Anharmonic zero-point energy of chloroarsine

In dimensionless normal coordinates q ∈ ℝ⁶, without rotational and Coriolis terms, model chloroarsine (SMILES Cl[AsH2]) by H = Σωᵢ(pᵢ² + qᵢ²)/2 + V₃ + V₄ + 2Σqᵢ⁶, with pᵢ = −i∂ᵢ. In cm⁻¹, ω₁ = 2163 (As–H stretch), ω₂ = 2154 (As–H stretch), ω₃ = 1001 (bend), ω₄ = 757 (bend), ω₅ = 734 (bend) and ω₆ = 389 (As–Cl stretch), and

V₃ = −439q₁²q₂ + 33q₁²q₃ + 256q₁q₄q₅ − 40q₁q₅q₆ − 149q₂³ + 47q₂q₃² + 125q₂q₄² − 47q₂q₄q₆ + 136q₂q₅² + 20q₃q₅² − 21(q₄²q₆ + q₅²q₆) − 37q₄q₅² − 17q₆³,
V₄ = 14(q₁⁴ + q₂⁴) + 79q₁²q₂² − 37q₁²q₃² − 42(q₁²q₄² + q₁²q₅²) − q₁²q₆² − 169q₁q₂q₄q₅ − 28q₂²q₃² − 43q₂²q₄² − 45q₂²q₅² − 0.57q₃⁴ + 1.5q₃²q₄² + 1.3q₃²q₅² + 4.5q₄⁴ + 25q₄²q₅² + 0.94q₄²q₆² + 5.6q₅⁴ + 1.1q₅²q₆² + q₆⁴.

These are the leading terms, rounded, of a fit to B3LYP/def2-TZVPP gradients, and the sextic wall is added by hand. Bound the lowest eigenvalue E. All claims are about this model, not about experiment.

Bounds, including any figure marked "at least", are rounded outwards (lower ones down, upper ones up), and the threshold for t is rounded up. Widths and percentages come from the printed numbers.

The wall is needed. Without it, the potential along q = t(0, 0, 1, 0, 0, 0) is 500.5t² − 0.57t⁴, negative beyond t = 29.7, so a wave packet moved out there has arbitrarily low energy.

The harmonic ground state has energy 3599, plus ¾(28 − 0.57 + 4.5 + 5.6 + 1) + ¼(79 − 37 − 84 − 1 − 28 − 43 − 45 + 1.5 + 1.3 + 25 + 0.94 + 1.1) = −3.3925 from V₄ and 22.5 from the wall. So E ≤ 3618.1075. At second order, V₃'s mean slopes lower this by 289²/4308 + 26.5²/2002 + 18.5²/1514 + 46.5²/778 = 22.74, and its three-quantum states by 15.42 (7.44 from q₁²q₂). The result, 3579.95, is no bound.

For polynomials Wᵢ(q), ‖(∂ᵢ + Wᵢ)ψ‖² ≥ 0 says that pᵢ² ≥ ∂ᵢWᵢ − Wᵢ². So E ≥ L if the potential plus Σωᵢ(∂ᵢWᵢ − Wᵢ²)/2 − L is a sum of squares. A semidefinite program finds W and Gram matrices of sizes 50 and 34, which are then made exact and checked. The slack is the distance from L to the best upper bound, 3581.18, relative to the 36.9 by which the harmonic state lies above that.

terms in Wᵢ | coefficients | L | slack | time
linear | 24 | 1761.9 | 4930% | 1.2 s
linear, and qᵢ², qᵢ³ | 34 | 2656.7 | 2510% | 1.3 s
any quadratic (without qᵢ³) | 92 | 2432.3 | 3110% | 1.2 s
cubic in qᵢ and one other mode | 132 | 3456.3 | 338% | 1.4 s
any cubic | 268 | 3567.4 | 37% | 3.3 s

Ritz's method gives E ≤ 3595.71 with up to 2 quanta (28 states), 3581.44 with up to 4 quanta (210 states), 3581.23 with up to 6 quanta (924 states) and 3581.18 with up to 10 quanta (8008 states).

The last certificate's largest terms are

W₁ ≈ 0.996q₁ − 0.136q₁q₂ + 0.058q₄q₅ − 0.02q₂q₄q₅
W₂ ≈ 0.992q₂ − 0.101 − 0.067q₂² − 0.061q₁²
W₃ ≈ q₃ + 0.029q₂q₃ − 0.027q₁²q₃ + 0.019
W₄ ≈ 0.989q₄ + 0.084q₁q₅ + 0.082q₂q₄ − 0.042q₁q₂q₅
W₅ ≈ 0.988q₅ + 0.095q₂q₅ + 0.089q₁q₄ − 0.043q₁q₂q₄
W₆ ≈ 1.015q₆ − 0.081 − 0.04q₆² − 0.018q₄

To first order, −439q₁²q₂ calls for 2·(−439)/6480 = −0.14 as the coefficient of q₁q₂ in W₁; the optimum has −0.14. The dual program is a relaxation: it minimizes the energy over moments of q that obey just these inequalities. The next table gives the fall in L when one Wᵢ alone is kept linear, and uncertified moments for linear W / cubic W / the best Ritz state.

mode | loss | ⟨q⟩ | ⟨q²⟩ | ⟨q⁴⟩
1 (2163) | 190 | 0 | 1.066 / 0.519 / 0.513 | 12.75 / 0.77 / 0.79
2 (2154) | 180 | −0.130 / 0.134 / 0.130 | 1.058 / 0.537 / 0.528 | 12.37 / 0.83 / 0.85
3 (1001) | 2.5 | −0.155 / −0.028 / −0.027 | 0.885 / 0.510 / 0.504 | 8.24 / 0.78 / 0.75
4 (757) | 5.0 | 0.169 / 0.025 / 0.024 | 1.502 / 0.504 / 0.497 | 24.07 / 0.78 / 0.73
5 (734) | 5.0 | 0 | 1.532 / 0.503 / 0.495 | 25.10 / 0.78 / 0.72
6 (389) | 6.7 | 0.020 / 0.110 / 0.104 | 0.572 / 0.501 / 0.490 | 2.64 / 0.75 / 0.71

Of the first row's slack, the second row (one-mode terms) removes 49%, and the fourth (those and pairs of modes) 93%. For this model of chloroarsine, 3567.4 ≤ E ≤ 3581.18, a width of 0.38% of E. The harmonic value 3599 is too high by at least 17, and the second-order one is not excluded. With the wall raised from 2, the same methods give [3596, 3623] (width 27) at 6 and [3679, 3735] (width 56) at 20.

Gaps and ratios use the printed bounds unless stated. Intermediate decimals and uncertified values are each rounded from full precision, but the second-order result uses the printed terms. The final lower bound is the row 'any cubic', and needs its whole certificate, not just the terms printed.